Building a superpotential for a potential that changes its power, one function at a time

In the continuum in three dimensions, H = −∇² + V(r) (ħ = 1, mass ½), with V(r) = 30r√(1 + r²). Bound the lowest level E with ℓ = 3 and with ℓ = 6 by factorizing H. Errors are relative to the kinetic energy.

Bounds are rounded outwards (lower ones down, upper ones up). Errors come from the printed numbers, unless stated otherwise.

For ℓ = 3 and any φ(r), let A = d/dr − 4/r + φ. On reduced radial functions H = A†A + L, where L = V + φ′ + 8φ/r − φ², so E ≥ inf L (Barta), as A†A ≥ 0. If the solution of Au = 0 has a finite norm and energy, it gives the upper bound ⟨L⟩. Maximizing inf L is a convex problem. Of 33 candidate terms, each step adds the one that does best and can be rounded and proved close to its optimum in interval arithmetic, with near ties going to the shorter formula. A few of the others, picked by rank, are compared with it, using unrounded and uncertified optima. The tables give each step's bounds, L at a few radii, and the time to round and prove the lower bound. Errors are measured from the middle of the node count's interval.

1. Alone, r/(4 + r²) leaves an error of 6.2%. Using r/√(4 + r²) instead would make it 1.1 times as large, and using r e^(−0.25r²) instead would make it 1.2 times as large. With φ = 27r/(4 + r²), L = 30r√(1 + r²) + 243/(4 + r²) − 783r²/(4 + r²)² ≥ 59.4, tightest at r ≈ 0.91. Here u = r⁴ (4 + r²)^(−27/2).
2. Adding r e^(−0.25r²) removes 49% of the error. That gain would be 40% as large with r, under 1% with √(2 + r) and under 1% with a constant. With φ = 91r/(4 + r²) − 16.06r e^(−0.25r²), L = 30r√(1 + r²) + 819/(4 + r²) − 8463r²/(4 + r²)² − 144.54e^(−0.25r²) + 8.03r²e^(−0.25r²) + 2922.92r²e^(−0.25r²)/(4 + r²) − 257.9236r²e^(−0.5r²) ≥ 60.17, tightest at r ≈ 0 and 0.95. Here u = r⁴ (4 + r²)^(−91/2) exp(−32.12e^(−0.25r²)).
3. Adding a constant removes 16% of the error. That gain would be 102% as large with r e^(−25r²) (a longer formula, which leaves nearly the same error), about as large with 1/(1 + r) and 6.0% with r. With φ = 92r/(4 + r²) − 16.5r e^(−0.25r²) + 0.004, L = 0.032/r − 0.000016 + 30r√(1 + r²) + 828/(4 + r²) − 0.736r/(4 + r²) − 8648r²/(4 + r²)² − 148.5e^(−0.25r²) + 0.132r e^(−0.25r²) + 8.25r²e^(−0.25r²) + 3036r²e^(−0.25r²)/(4 + r²) − 272.25r²e^(−0.5r²) ≥ 60.3, tightest at r ≈ 0.87.
4. Adding r/√(4 + r²) removes 99% of the error. That gain would be about as large with √(2 + r). With φ = 0.7r/(4 + r²) − 4.45r e^(−0.25r²) + 0.212 + 19.6714r/√(4 + r²), φ′ = −0.7(2 + r)(r − 2)/(4 + r²)² + 2.225(r² − 2)e^(−0.25r²) + 78.6856/(4 + r²)^(3/2) and L ≥ 60.9804, tightest at r ≈ 0.59 and 0.95.
5. Adding r e^(−4r²) removes 86% of the error. That gain would be 97% as large with r/(0.25 + r²). With φ = 3.5r/(4 + r²) − 4.72r e^(−0.25r²) + 0.1252 + 19.0776r/√(4 + r²) + 0.12783r e^(−4r²), φ′ = 3.5/(4 + r²) − 7r²/(4 + r²)² + 2.36(r² − 2)e^(−0.25r²) + 76.3104/(4 + r²)^(3/2) + 0.12783(1 − 8r²)e^(−4r²) and L ≥ 60.98369, tightest at r ≈ 0.49, 0.80 and 1.2.

A validated node count gives 60.9842224 < E < 60.9842225, with a kinetic energy near 25.7.
step | lower | error | upper | error | L(0.4) | L(0.65) | L(0.85) | L(1) | L(1.1) | time
1 | 59.4 | 6.2% | 61.24 | 1.0% | 64.1 | 61.3 | 59.6 | 59.7 | 60.8 | 30 ms
2 | 60.17 | 3.2% | 61.004 | 0.077% | 63.83 | 61.66 | 60.35 | 60.23 | 60.59 | 80 ms
3 | 60.3 | 2.7% | 61.004 | 0.077% | 62.64 | 61.06 | 60.31 | 60.63 | 61.26 | 0.1 s
4 | 60.9804 | 0.015% | 60.9842288 | 0.000025% | 61.0694 | 60.9815 | 60.9814 | 60.9807 | 60.9824 | 0.2 s
5 | 60.98369 | 0.0021% | 60.98422297 | 2.0×10⁻⁶% | 60.98912 | 60.98401 | 60.98371 | 60.98374 | 60.98373 | 0.3 s

Refitting without one term multiplies the final unrounded error by 6.8 (r/(4 + r²)), 68 (r e^(−0.25r²)), 190 (a constant), 1100 (r/√(4 + r²)) and 7.0 (r e^(−4r²)). At step 5 the dual optimum (uncertified), the lowest-energy distribution that these terms can't rule out, puts probabilities 0.12, 0.67 and 0.21 at r ≈ 0.489, 0.821 and 1.21. Its ⟨r⟩ ≈ 0.863 and ⟨V⟩ ≈ 35.3 compare with the true 0.863 and 35.3.

For ℓ = 6, L = V + φ′ + 14φ/r − φ².

1. Alone, r e^(−0.2r) leaves an error of 2.7%. Using r/√(4 + r²) instead would make it 1.1 times as large, and using r e^(−0.04r²) instead would make it 1.8 times as large. With φ = 7r e^(−0.2r), L = 30r√(1 + r²) + 105e^(−0.2r) − 1.4r e^(−0.2r) − 49r²e^(−0.4r) ≥ 93.8, tightest at r ≈ 1.2.
2. Adding r/(4 + r²) removes 98% of the error. That gain would be 94% as large with r e^(−0.25r²). With φ = 12.2r e^(−0.2r) − 21.824r/(4 + r²), L = 30r√(1 + r²) + 183e^(−0.2r) − 2.44r e^(−0.2r) − 148.84r²e^(−0.4r) − 327.36/(4 + r²) + 532.5056r²e^(−0.2r)/(4 + r²) − 432.638976r²/(4 + r²)² ≥ 94.903, tightest at r ≈ 1.0 and 1.4.
3. Adding r e^(−4r²) removes 57% of the error. That gain would be 97% as large with r. With φ = 12.2r e^(−0.2r) − 21.835r/(4 + r²) − 0.3r e^(−4r²), φ′ = 2.44(5 − r)e^(−0.2r) + 21.835(2 + r)(r − 2)/(4 + r²)² + 0.3(8r² − 1)e^(−4r²) and L ≥ 94.919, tightest at r ≈ 0.99 and 1.4.

A validated node count gives 94.9309 < E < 94.9310, with a kinetic energy near 41.9.
step | lower | error | upper | error | L(0.6) | L(0.92) | L(1.1) | L(1.4) | L(2) | time
1 | 93.8 | 2.7% | u ∉ L² | – | 99.5 | 95.1 | 93.9 | 95.3 | 114.6 | 30 ms
2 | 94.903 | 0.067% | u ∉ L² | – | 95.571 | 94.921 | 94.907 | 94.904 | 96.56 | 90 ms
3 | 94.919 | 0.029% | u ∉ L² | – | 94.978 | 94.922 | 94.924 | 94.920 | 96.60 | 0.2 s

At step 3 the dual optimum (uncertified), the lowest-energy distribution that these terms can't rule out, puts probabilities 0.0076, 0.6008 and 0.3916 at r ≈ 0.3946, 0.9826 and 1.394. Its ⟨r⟩ ≈ 1.14 and ⟨V⟩ ≈ 53.0 compare with the true 1.14 and 53.0.